Ising model on the checkerboard lattice, with J₁, J₂, J₃ and Y

The infinite checkerboard lattice consists of the integer points (x, y) with x + y odd, with metric R² = x² + y². Only symmetries that also keep the grid of points with x and y both even count. Each site has a spin σ = ±1, and H = Σ J σᵢσⱼ + Σ Y σᵢσⱼσₖσₗ, counting each pair once, with couplings labelled by symmetry class. Y acts on every image of the 4-site cluster (−1,0), (1,0), (0,1), (1,2) (4 per site).

class | R² | example | pairs per site
1 | 2 | (1,0) to (0,1) | 2
2 | 4 | (−1,0) to (1,0) | 1
3 | 8 | (−1,0) to (1,2) | 2

Bound the ground-state energy per site, E₀, for (J₁, J₂, J₃, Y) = (−6, 1, 1, 1), (3, 1, 1, −1), (3, 2, 2, 1), (6, −3, 4, −1) and (8, 4, −7, −3).

With spatial averages C = ⟨σᵢσⱼ⟩ and U = ⟨σᵢσⱼσₖσₗ⟩, the energy per site is E = 2J₁C₁ + J₂C₂ + 2J₃C₃ + 4YU. An inequality that holds in every state of a small cluster can be averaged over all the cluster's symmetry images. That makes it a linear constraint on these moments in any configuration, periodic or not. Below, a, b, c, … are the values on a cluster's sites, in order, and brackets give the classes of their pairs. Each step adds a constraint that the last optimum violates, and minimizes E again. The steps were picked from a wider search, with the final certificate known.

For (−6, 1, 1, 1), E = −12C₁ + C₂ + 2C₃ + 4U. Term by term, E ≥ −19 at the moments (C₁, C₂, C₃, U) = (1, −1, −1, −1).
On the straight row a (0,−1), b (1,0), c (2,1) [ab, bc in class 1; ac in 3], ⟨(a−b+c)²⟩ = 3 − 4C₁ + 2C₃ ≥ 1, as the sum is odd, so L₁ = 1 − 2C₁ + C₃ ≥ 0. It was −2 at the last optimum; now linear programming gives E ≥ −15 at (1, −1, 1, −1).
On the right triangle a (−1,0), b (1,0), c (0,1) [ac, bc in 1; ab in 2], (a+b−c)² ≥ 1 gives L₂ = 1 − 2C₁ + C₂ ≥ 0. It was −2; now E ≥ −13 at (1, 1, 1, −1).
On a (−1,0), b (1,0), c (0,1), d (1,2), add these lines, whose means follow the arrows:
  −bc → −C₁
  −ad → −C₃
  abcd → U
Over 2⁴ states the least sum is −1, so L₃ = 1 − C₁ − C₃ + U ≥ 0. It was −2; now E ≥ −9 at (1/3, −1/3, −1/3, −1).
On the centred square a (0,−1), b (2,−1), c (1,0), d (0,1), e (2,1), add:
  ae + bd → 2C₃
  abcd + abce + acde + bcde → 4U
Over 2⁵ states the least sum is −2, so L₄ = 1 + C₃ + 2U ≥ 0. It was −4/3; now E ≥ −8 at (1/2, 0, 0, −1/2).
The certificate is E + 8 = (15/4)L₁ + L₂ + (5/2)L₃ + (3/4)L₄, in which no term is negative. From above, a search of periodic cells suggests σ = −1 only where x − y ≡ 1, 3 mod 8 (8-site cell). Per cell 4 of 16, 4 of 8 and 8 of 16 pairs are antiparallel, which matches the optimum, so E₀ = −8.
Relative to the ordering energy (a uniformly random configuration’s energy minus this one’s), 8, the gap went 138%, 88%, 63%, 13%, 0, and dropping one constraint reopens it to 63% (L₁), 13% (L₂), 63% (L₃) or 13% (L₄). For general couplings the multipliers are (2J₃ − 3J₁ − 3J₂ − 2Y)/4 on L₁, J₂ on L₂, (2Y − J₁ − J₂ − 2J₃)/2 on L₃ and (J₁ + J₂ + 2J₃ + 6Y)/4 on L₄. Varying J₃ alone, the proof holds for −1/2 ≤ J₃ ≤ 7/2. Below −1/2 the structure is beaten by σ = +1 everywhere, with moments (1, 1, 1, 1). Above 7/2 it is beaten by σ = −1 only at (1,0), (0,1), (2,1), (1,2), with periods (4,0), (0,4) (8-site 2×2 cell), with moments (0, −1, −1, 0).

For (3, 1, 1, −1), E = 6C₁ + C₂ + 2C₃ − 4U. With L₁ to L₄, E ≥ −13 at (−1, −1, −1, 1).
On the sites of L₁, (a+b+c)² ≥ 1 gives L₅ = 1 + 2C₁ + C₃ ≥ 0. It was −2; now E ≥ −9 at (−1, −1, 1, 1).
On the sites of L₂, (a+b+c)² ≥ 1 gives L₆ = 1 + 2C₁ + C₂ ≥ 0. It was −2; now E ≥ −7 at (−1, 1, 1, 1).
On the sites of L₃, add:
  cd → C₁
  −ab → −C₂
  −abcd → −U
Over 2⁴ states the least sum is −1, so L₇ = 1 + C₁ − C₂ − U ≥ 0. It was −2, but (−1/3, −1/3, −1/3, 1) still reaches −7.
On the sites of L₄, add:
  ad + be → 2C₂
  −(abcd + abce + acde + bcde) → −4U
Over 2⁵ states the least sum is −2, so L₈ = 1 + C₂ − 2U ≥ 0. It was −4/3; now E ≥ −5 at (−1/2, 0, 0, 1/2).
The certificate is E + 5 = 2L₅ + (1/2)L₆ + L₇ + (3/2)L₈. Take σ = −1 only where 3x + y ≡ 1, 3 mod 8 (8-site cell). Per cell 12 of 16, 4 of 8 and 8 of 16 pairs are antiparallel, which matches the optimum, so E₀ = −5.
Relative to the ordering energy, 5, the gap went 160%, 80%, 40%, 40%, 0, and dropping one constraint reopens it to 40% (L₅), 13% (L₆), 40% (L₇) or 40% (L₈). As C₁ = −1/2 + (3/8)L₆ + (1/4)L₇ − (1/8)L₈, any configuration within ε of E₀ has −1/2 − (1/12)ε ≤ C₁ ≤ −1/2 + (3/4)ε.

For (3, 2, 2, 1), E = 6C₁ + 2C₂ + 4C₃ + 4U. With L₁ to L₈, E ≥ −6 at (0, −1, −1, 0).
The certificate is E + 6 = 2L₄ + 2L₅ + L₆ + (1 + C₂). Take σ = −1 only at (1,0), (0,1), (2,1), (1,2), with periods (4,0), (0,4) (8-site 2×2 cell). Per cell 8 of 16, 8 of 8 and 16 of 16 pairs are antiparallel, which matches the optimum, so E₀ = −6.
Relative to the ordering energy, 6, dropping one constraint reopens the gap to 67% (L₄), 22% (L₅) or 33% (L₆). The simpler choice of σ = −1 only where x ≡ 1 mod 2 (2-site cell) has moments (−1, 1, 1, −1), so the certificate's nonzero term is 1 + C₂ = 2, and it lies 2 above the lower bound.

For (6, −3, 4, −1), E = 12C₁ − 3C₂ + 8C₃ − 4U. With L₁ to L₈, E ≥ −35/3 at (0, 1/3, −1, 2/3).
On the sites of L₃, add:
  −bc → −C₁
  ad → C₃
  −abcd → −U
Over 2⁴ states the least sum is −1, so L₉ = 1 − C₁ + C₃ − U ≥ 0. It was −2/3; now E ≥ −11 at (0, 1, −1, 0).
The certificate is E + 11 = 5L₅ + 3L₇ + L₉ + 2(1 + C₃). Take σ = −1 only at (1,0), (3,0), (0,1), (0,3), with periods (4,0), (0,4) (8-site 2×2 cell). Per cell 8 of 16, 0 of 8 and 16 of 16 pairs are antiparallel, which matches the optimum, so E₀ = −11.
Relative to the ordering energy, 11, the gap went 6.1%, 0, and dropping one constraint reopens it to 55% (L₅), 24% (L₇) or 6.1% (L₉). For general couplings the multipliers are J₁ + J₂ − 2Y on L₅, −J₂ on L₇, J₂ − 4Y on L₉ and 2J₃ + 6Y − J₁ − 2J₂ on (1 + C₃). Varying Y alone, the proof holds for −4/3 ≤ Y ≤ −3/4.

For (8, 4, −7, −3), E = 16C₁ + 4C₂ − 14C₃ − 12U. With L₁ to L₉, E ≥ −28 at (−1/2, 0, 1, 1/2).
On the sites of L₃, add:
  bc → C₁
  −ad → −C₃
  −abcd → −U
Over 2⁴ states the least sum is −1, so L₁₀ = 1 + C₁ − C₃ − U ≥ 0. It was −1; now E ≥ −18 at (0, −1, 1, 0).
The certificate is E + 18 = 3L₆ + L₈ + 10L₁₀ + 4(1 − C₃). Take σ = −1 only where x + y ≡ 1 mod 4 (4-site √2×√2 cell). Per cell 4 of 8, 4 of 4 and 0 of 8 pairs are antiparallel, which matches the optimum, so E₀ = −18.
Relative to the ordering energy, 18, the gap went 56%, 0, and dropping one constraint reopens it to 22% (L₆) or 56% (L₁₀). Dropping just L₈ costs nothing. The simpler choice of σ = −1 only where x ≡ 1 mod 2 (2-site cell) has moments (−1, 1, 1, −1), so the certificate's nonzero term is L₈ = 4, and it lies 4 above the lower bound.

The searches whose results were kept took 0.8 s.